OHe⁹⁺ at a bond length of 4, lowest δ state: a moment bootstrap for the energy, and which identities to add

An electron moves around two fixed nuclei on the z axis: A, of charge 8, at z = −2, and B, of charge 2, at z = 2. Its distances are a from A and b from B. E is the lowest level with angular momentum 2 about the z axis. In atomic units, without the constant Coulomb energy between A and B,
  H = −∇²/2 + V, with V = −8/a − 2/b.
A large variational calculation gives E ≈ −4.04074 (computed), and the continuum for this symmetry starts at 0. The task is to prove a lower bound without a basis set.

Use the prolate spheroidal coordinates λ = (a + b)/4 and μ = (a − b)/4, and let p = λ² − μ², so that λ ≥ 1, −1 ≤ μ ≤ 1 and V = 3μ/p − 5λ/p. The lowest state is unique and has no nodes beyond those that its symmetry forces, so it is χ times a function of λ and μ, where χ = (x + iy)². As ∇²χ = 0, ∇²(χf) = χΔf, where Δf = ∇²f + 2∇χ·∇f/χ. Then
  |∇λ|² = (λ² − 1)/(4p), |∇μ|² = (1 − μ²)/(4p), ∇λ·∇μ = 0, Δλ = 3λ/(2p), Δμ = −3μ/(2p).

Let ψ be the lowest state, ⟨X⟩ the mean of X with weight |ψ|², and g = ∇ ln(ψ/χ). For any function f, ⟨f(H − E)⟩ = 0, which after integrating by parts reads
  ⟨f|g|²/2 + f(V − E) − Δf/4⟩ = 0.
For any vector field Y, integrating by parts gives
  ⟨Y·g + div Y/2⟩ = 0,
where div includes the weight |χ|², so that div(h∇v) = ∇h·∇v + hΔv. Here Y and ∇f must stay bounded near the charges, have no jumps, and grow at most like a power, so that no boundary term is left. The bootstrap keeps a few of these identities, forgets that they come from a wave function, and allows any probability distribution of the configuration and of g that satisfies them. The bound is the lowest energy of any allowed distribution. An identity that this distribution already satisfies can't improve it alone. One that it violates may not either, if other distributions tie with it. To prove a bound, add the identities with multipliers, so that f and Y become sums. Completing the square in g gives
  ⟨f(V − E) − Δf/4 + div Y/2 − |Y|²/(2f)⟩ ≤ 0, provided that f ≥ 0.
So if the function in these brackets is nowhere negative with E₀ in place of E, then (E − E₀)⟨f⟩ ≥ 0, and E ≥ E₀. “Proved” means that this was verified rigorously for all configurations by Bernstein subdivision. Proved bounds are rounded down, and the gaps and their percentages come from the bounds and E as printed. Limits are for ε → 0⁺, and a vanishing probability can still add to a mean that is large there. The distributions are rounded, so they meet even the kept identities only to within about 3% of their terms.

Each round scans a list of 20 simple identities for single additions, taking each f with its matching Y. It also looks for groups, by adding all the identities up to some degree and, if they gain, dropping the least useful in turn. It sets aside additions that gain too little, are numerically doubtful, or would bring more than 6 new identities or 17 in all. Of the rest it keeps the one with the largest estimate of ln(old gap/new gap)/(n + 1), even if another has a better bound. Here n is the number of identities added, and the gap is to the computed E. Any other additions shown are picked afterwards, and only if their bounds are worse and don't nearly tie. The tests on the distributions also come afterwards, and play no part in the choice.

Start with (1) and (2):
  (1) f = 1: ⟨|g|²⟩/2 + 3⟨μ/p⟩ − 5⟨λ/p⟩ − E = 0.
  (2) Y = ∇λ: ⟨∇λ·g⟩ + 3⟨λ/p⟩/4 = 0.
With f = 1 and Y = 10.7∇λ, E ≥ −14.4 is proved, which leaves a gap of 10 to the computed E.
The allowed distribution with the lowest energy is about this one (computed), which no wave function has:
  probability 1 at λ = 1/ε + 1, μ = 0 (far away, in the midplane), with g = −10.7∇λ
  probability 7.1ε at λ = 1, μ = ε − 1 (at A), with g = −10.7∇λ

Round 1. Some of the candidate identities, tested on this distribution with E = −14.4:
  (3) Y = μ∇μ: ⟨μ∇μ·g⟩ + ⟨1/p⟩/8 − 7⟨μ²/p⟩/8 = 0.
    Here the left side is 0 + 0.44 − 3.11 ≈ −2.67.
  (4) Y = ∇μ: ⟨∇μ·g⟩ − 3⟨μ/p⟩/4 = 0.
    Here the left side is 0 + 2.66 ≈ 2.66.
  (5) Y = μ∇λ: ⟨μ∇λ·g⟩ + 3⟨λμ/p⟩/4 = 0.
    Here the left side is 0 − 2.66 ≈ −2.66.
  (6) f = μ: ⟨μ|g|²⟩/2 + 3⟨μ/p⟩/8 − 5⟨λμ/p⟩ + 3⟨μ²/p⟩ − E⟨μ⟩ = 0.
    Here the left side is 0 − 1.3 + 17.8 + 10.7 + 0 ≈ 27.2.
Adding identities to those kept so far would give (computed):
  (3): E ≥ −4.3
  (4): E ≥ −5.6
  (5): no gain (meaning under about 1% of what is left to gain)
  (5) and (6): E ≥ −13.6
Keep (3). With f = 1 and Y = 5.7∇λ − 6.3μ∇μ, E ≥ −4.36 is proved, which leaves a gap of 0.32.
The allowed distribution with the lowest energy is about this one (computed), which no wave function has:
  probability 1 at λ = 1.297, μ = −0.76 (1.1 from A), with g = −5.7∇λ − 4.79∇μ

Round 2. Some of the candidate identities, tested on this distribution with E = −4.36:
  (6) as above.
    Here the left side is −2.74 − 0.26 + 4.46 + 1.57 − 3.31 ≈ −0.28.
  (5) as above.
    Here the left side is 0.669 − 0.669 ≈ 0.000.
  (4) as above.
    Here the left side is −0.458 + 0.516 ≈ 0.058.
  (7) f = λ²: ⟨λ²|g|²⟩/2 + ⟨1/p⟩/8 − 7⟨λ²/p⟩/8 − 5⟨λ³/p⟩ + 3⟨λ²μ/p⟩ − E⟨λ²⟩ = 0.
    Here the left side is 6.06 + 0.11 − 1.33 − 9.88 − 3.47 + 7.33 ≈ −1.18.
  (8) Y = λ²∇λ: ⟨λ²∇λ·g⟩ + ⟨λ³/p⟩ − ⟨λ/p⟩/4 = 0.
    Here the left side is −1.48 + 1.98 − 0.29 ≈ 0.21.
Adding identities to those kept so far would give (computed):
  (5) and (6): E ≥ −4.24
  (4): E ≥ −4.10
  (7) and (8): no gain
Keep (4). With f = 1 and Y = 5.5∇λ + (4.13 − 1.36μ)∇μ, E ≥ −4.103 is proved, which leaves a gap of 0.062.
The allowed distribution with the lowest energy is about this one (computed), which no wave function has:
  probability 0.976 at λ = 1.31, μ = −0.76 (1.1 from A), with g = −5.5∇λ − 5.16∇μ
  probability 0.024 at λ = 1.3, μ = 1 (on the axis, 0.60 from B), with g = −5.5∇λ − 2.77∇μ

Round 3. Some of the candidate identities, tested on this distribution with E = −4.103:
  (9) f = λμ: ⟨λμ|g|²⟩/2 + 3⟨λμ²/p⟩ − 5⟨λ²μ/p⟩ − E⟨λμ⟩ = 0.
    Here the left side is −3.39 + 2.08 + 5.30 − 3.86 ≈ 0.13.
  (10) Y = λμ∇λ: ⟨λμ∇λ·g⟩ + 7⟨λ²μ/p⟩/8 − ⟨μ/p⟩/8 = 0.
    Here the left side is 0.797 − 0.927 + 0.077 ≈ −0.053.
  (11) Y = μ²∇μ: ⟨μ²∇μ·g⟩ + ⟨μ/p⟩/4 − ⟨μ³/p⟩ = 0.
    Here the left side is −0.270 − 0.154 + 0.342 ≈ −0.082.
Adding identities to those kept so far would give (computed):
  (9) and (10): no gain
  (11): E ≥ −4.057
Keep (11). With f = 1 and Y = 5.45∇λ + (4.6 − 1.265μ − 0.6μ²)∇μ, E ≥ −4.0574 is proved, which leaves a gap of 0.017.
The allowed distribution with the lowest energy is about this one (computed), which no wave function has:
  probability 0.876 at λ = 1.312, μ = −0.69 (1.2 from A), with g = −5.45∇λ − 5.19∇μ
  probability 0.12 at λ = 1.31, μ = −1 (on the axis, 0.62 from A), with g = −5.45∇λ − 5.27∇μ
  probability 0.004 at λ = 1.3, μ = 1 (on the axis, 0.60 from B), with g = −5.45∇λ − 2.74∇μ

Round 4. Some of the candidate identities, tested on this distribution with E = −4.0574:
  (6) as above.
    Here the left side is −2.59 − 0.24 + 4.24 + 1.52 − 2.92 ≈ 0.01.
  (5) as above.
    Here the left side is 0.635 − 0.637 ≈ −0.002.
  (12) f = λ: ⟨λ|g|²⟩/2 − 3⟨λ/p⟩/8 − 5⟨λ²/p⟩ + 3⟨λμ/p⟩ − E⟨λ⟩ = 0.
    Here the left side is 4.70 − 0.43 − 7.54 − 2.55 + 5.32 ≈ −0.50.
  (13) Y = λ∇λ: ⟨λ∇λ·g⟩ + 7⟨λ²/p⟩/8 − ⟨1/p⟩/8 = 0.
    Here the left side is −1.13 + 1.32 − 0.11 ≈ 0.08.
  (14) Y = λ∇μ: ⟨λ∇μ·g⟩ − 3⟨λμ/p⟩/4 = 0.
    Here the left side is −0.627 + 0.637 ≈ 0.010.
  (9) as above.
    Here the left side is −3.39 + 2.00 + 5.57 − 3.83 ≈ 0.35.
  (10) as above.
    Here the left side is 0.833 − 0.974 + 0.081 ≈ −0.060.
Adding identities to those kept so far would give (computed):
  (5), (6), (12), (13) and (14): E ≥ −4.0480
  (12) and (13): no gain
  (5) and (6): E ≥ −4.0526
  (9) and (10): no gain
Keep (5), (6), (12), (13) and (14). Leaving one of them out would give, for example (computed):
  (5), (6), (12) and (13) alone: E ≥ −4.0526
  (5), (6), (12) and (14) alone: E ≥ −4.0526
With f = 1 + 3.515λ − 3.42μ and Y = (5.06 + 20λ − 20μ)∇λ + (−0.7 + 20λ − 20.94μ − 0.6μ²)∇μ, E ≥ −4.0483 is proved, which leaves a gap of 0.0076.
The allowed distribution with the lowest energy is about this one (computed), which no wave function has:
  probability 0.882 at λ = 1.299, μ = −0.68 (1.2 from A), with g = −5.66∇λ − 4.97∇μ
  probability 0.11 at λ = 1.31, μ = −1 (on the axis, 0.62 from A), with g = −5.68∇λ − 5.08∇μ
  probability 0.005 at λ = 1.63, μ = 1 (on the axis, 1.3 from B), with g = −5.34∇λ − 3.13∇μ
  probability 0.003 at λ = 1.1, μ = −1 (on the axis, 0.20 from A), with g = −5.68∇λ − 5.03∇μ
  probability 0.05ε at λ = 1/ε + 1, μ = 0 (far away, in the midplane), with g = −5.69∇λ − 5.69∇μ

Round 5. Some of the candidate identities, tested on this distribution with E = −4.0483:
  (15) Y = μ²∇λ: ⟨μ²∇λ·g⟩ + 3⟨λμ²/p⟩/4 = 0.
    Here the left side is −0.491 + 0.491 ≈ 0.000.
  (16) f = μ²: ⟨μ²|g|²⟩/2 − ⟨1/p⟩/8 + 7⟨μ²/p⟩/8 − 5⟨λμ²/p⟩ + 3⟨μ³/p⟩ − E⟨μ²⟩ = 0.
    Here the left side is 1.94 − 0.11 + 0.44 − 3.27 − 1.17 + 2.13 ≈ −0.04.
  (17) Y = λμ²∇μ: ⟨λμ²∇μ·g⟩ + ⟨λμ/p⟩/4 − ⟨λμ³/p⟩ = 0.
    Here the left side is −0.289 − 0.212 + 0.506 ≈ 0.005.
  (7) as above.
    Here the left side tends to +∞.
  (8) as above.
    Here the left side tends to −∞.
Adding identities to those kept so far would give (computed):
  (15): no gain
  (15) and (16): E ≥ −4.0451
  (17): no gain
  (7) and (8): E ≥ −4.0440
Keep (7) and (8). With f = 1 − 0.002λ − 0.6544μ + 0.012λ² and Y = (5.0618 + 0.37λ − 3.6μ − 0.01λ²)∇λ + (4.357 + 0.2λ − 3.9603μ − 0.1μ²)∇μ, E ≥ −4.0442 is proved, which leaves a gap of 0.0035.
The allowed distribution with the lowest energy is about this one (computed), which no wave function has:
  probability 0.503 at λ = 1.201, μ = −0.67 (1.1 from A), with g = −5.44∇λ − 4.96∇μ
  probability 0.39 at λ = 1.57, μ = −0.7 (1.7 from A), with g = −5.48∇λ − 4.98∇μ
  probability 0.053 at λ = 1.19, μ = −1 (on the axis, 0.38 from A), with g = −5.45∇λ − 5.07∇μ
  probability 0.05 at λ = 1.59, μ = −1 (on the axis, 1.2 from A), with g = −5.49∇λ − 5.08∇μ
  probability 0.004 at λ = 2.4, μ = 1 (on the axis, 2.8 from B), with g = −5.59∇λ − 1.89∇μ

Round 6. Some of the candidate identities, tested on this distribution with E = −4.0442:
  (16) as above.
    Here the left side is 1.84 − 0.11 + 0.42 − 3.15 − 1.14 + 2.12 ≈ −0.02.
  (18) Y = λ²∇μ: ⟨λ²∇μ·g⟩ − 3⟨λ²μ/p⟩/4 = 0.
    Here the left side is −0.808 + 0.816 ≈ 0.008.
  (10) as above.
    Here the left side is 0.862 − 0.952 + 0.080 ≈ −0.010.
  (15) as above.
    Here the left side is −0.477 + 0.473 ≈ −0.004.
Adding identities to those kept so far would give (computed):
  (18): no gain
  (10): E ≥ −4.0439
  (15) and (16): E ≥ −4.0411
Keep (15) and (16). Leaving one of them out would give, for example (computed):
  (16) alone: E ≥ −4.0440
  (15) alone: no gain
With f = 1 + 0.017λ − 0.53103μ + 0.0053λ² − 0.396μ² and Y = (5.18749 + 0.389λ − 2.9μ − 0.03λ² − 2.2μ²)∇λ + (4.641 + 0.1λ − 3.7562μ − 2.254μ²)∇μ, E ≥ −4.04116 is proved, which leaves a gap of 0.00042.
The allowed distribution with the lowest energy is left out, because once rounded it would make an addition that gains look useless.

Round 7. Some of the candidate identities:
  (19) f = λ³: ⟨λ³|g|²⟩/2 + 3⟨λ/p⟩/8 − 3⟨λ³/p⟩/2 − 5⟨λ⁴/p⟩ + 3⟨λ³μ/p⟩ − E⟨λ³⟩ = 0.
  (20) Y = λ³∇λ: ⟨λ³∇λ·g⟩ + 9⟨λ⁴/p⟩/8 − 3⟨λ²/p⟩/8 = 0.
Adding identities to those kept so far would give (computed):
  (19) and (20): E ≥ −4.04113
  (10) and (18): E ≥ −4.04102
  (9) and (10): E ≥ −4.04109
  (18): no gain
  (10): E ≥ −4.04109
Keep (10) and (18). With f = 1 − 0.004λ − 0.46553μ + 0.006λ² − 0.329μ² and Y = (5.2532 + 0.206λ − 2.42μ − 0.027λ² − 0.09λμ − 1.8μ²)∇λ + (4.855 − 0.3λ − 3.30422μ + 0.13λ² − 1.8833μ²)∇μ, E ≥ −4.04104 is proved, which leaves a gap of 0.00030.
One more round was tried, but did not end in a better proved bound.

With 16 identities, the gap is 0.0029% of the first one, and 0.0074% of the binding energy.